Random pinning in a harmonic square lattice: the zero-point energy

Atoms of mass 1 on the infinite square lattice have one displacement x each. A site has 4 neighbours. A bond costs ½K(x_i − x_j)², with K = 1, and each site has a tether 2x². Independently, with probability 1/4, each tether has its stiffness multiplied by 4.
Bound the quantum ground-state energy per atom, e, with ħ = 1.

Bounds and ranges, including those in percent, are rounded outwards (lower ends down, upper ends up). Gaps and other percentages come from the printed bounds.

Let ξ = 1 or 4 be the factor on a tether's stiffness, so that ξ_k = ⟨ξᵏ⟩ = 7/4, 19/4, 67/4, 259/4. With D the force-constant matrix in mass-weighted coordinates, e = ½ tr √D per atom. This is 1.402628 to 1.402629 if every ξ = 1, and 2.233252 to 2.233253 if every ξ = 4. It is jointly concave in the ξ's and, as a trace norm, jointly convex in their square roots. By Jensen's inequality, the uniform crystal with ξ = 7/4 gives e ≤ 1.6513, and that with ξ = 25/16 = ⟨√ξ⟩² gives e ≥ 1.5929. Raising one ξ lowers D^(−1/2), and with it the slope of e in any other, so e is also concave in the probability. Two pure domains thus give e ≥ 3/4 × 1.402628 + 1/4 × 2.233252 ≥ 1.6102.

At most μ₀ = 1 mode per atom can have ω > 0. The moments μ_k = tr Dᵏ per atom are sums over closed walks on the atoms. Staying has the weight (4 + 4ξ)/m, and stepping along a bond −K/m. Using one tether j times brings a factor ξ_j:
μ₁ = 4 + 4ξ₁ = 11
μ₂ = 20 + 32ξ₁ + 16ξ₂ = 152
μ₃ = 112 + 240ξ₁ + 192ξ₂ + 64ξ₃ = 2516
μ₄ = 676 + 1792ξ₁ + 1792ξ₂ + 128ξ₁² + 1024ξ₃ + 256ξ₄ = 46444

Now 2e sums ω over the modes, and μ_k sums ω²ᵏ. By Hölder's inequality, e ≤ ½√(μ₀μ₁) ≤ 1.6584 and e ≥ ½√(μ₁³/μ₂) ≥ 1.4795. Polynomials that are nonnegative for ω ≥ 0 and have no odd power beyond ω, summed over the modes, do better:
(ω − 3)²(ω − 4)²(ω² + 14ω + 61) = ω⁶ − 62ω⁴ + 2245ω² − 8232ω + 8784 ≥ 0, so 16464e ≤ 8784μ₀ + 2245μ₁ − 62μ₂ + μ₃, or e ≤ 1.6139.
ω(ω − 3)²(ω − 5)²(79ω³ + 1264ω² + 7201ω + 15360) = 79ω⁸ − 5597ω⁶ + 145549ω⁴ − 2066175ω² + 3456000ω ≥ 0, so 6912000e ≥ 2066175μ₁ − 145549μ₂ + 5597μ₃ − 79μ₄, or e ≥ 1.5939.

Such polynomials with n double roots need the moments up to μ_2n, and the best roots are Gauss nodes. The moments are exact, from an expansion in the fluctuations of ξ with the listed number of terms.
n | μ_2n/μ_(2n−1) | terms | e ≥ | e ≤ | gap/upper bound | seconds from n − 1 to n
2 | 18.5 | 22 | 1.6041 | 1.6124 | 0.51% | 0.003
3 | 20.1 | 70 | 1.60984 | 1.61106 | 0.076% | 0.003
4 | 20.5 | 210 | 1.610834 | 1.610961 | 0.0079% | 0.006
5 | 20.7 | 610 | 1.610935 | 1.610951 | 0.00099% | 0.008
6 | 20.8 | 1732 | 1.610947 | 1.610951 | 0.00025% | 0.02
In all, 1.610947 ≤ e ≤ 1.610951.

The random mixture lies 0.041% to 0.042% above two pure domains. At other probabilities, with n = 12:
probability | μ₁ | μ₂ | e ≥ | e ≤ | excess over domains
0.1 | 9.2 | 101.6 | 1.486013 | 1.486014 | 0.021% to 0.022%
0.5 | 14 | 236 | 1.818815 | 1.818816 | 0.048% to 0.049%
0.75 | 17 | 320 | 2.026244 | 2.026245 | 0.031% to 0.033%
0.9 | 18.8 | 370.4 | 2.150498 | 2.150499 | 0.014% to 0.015%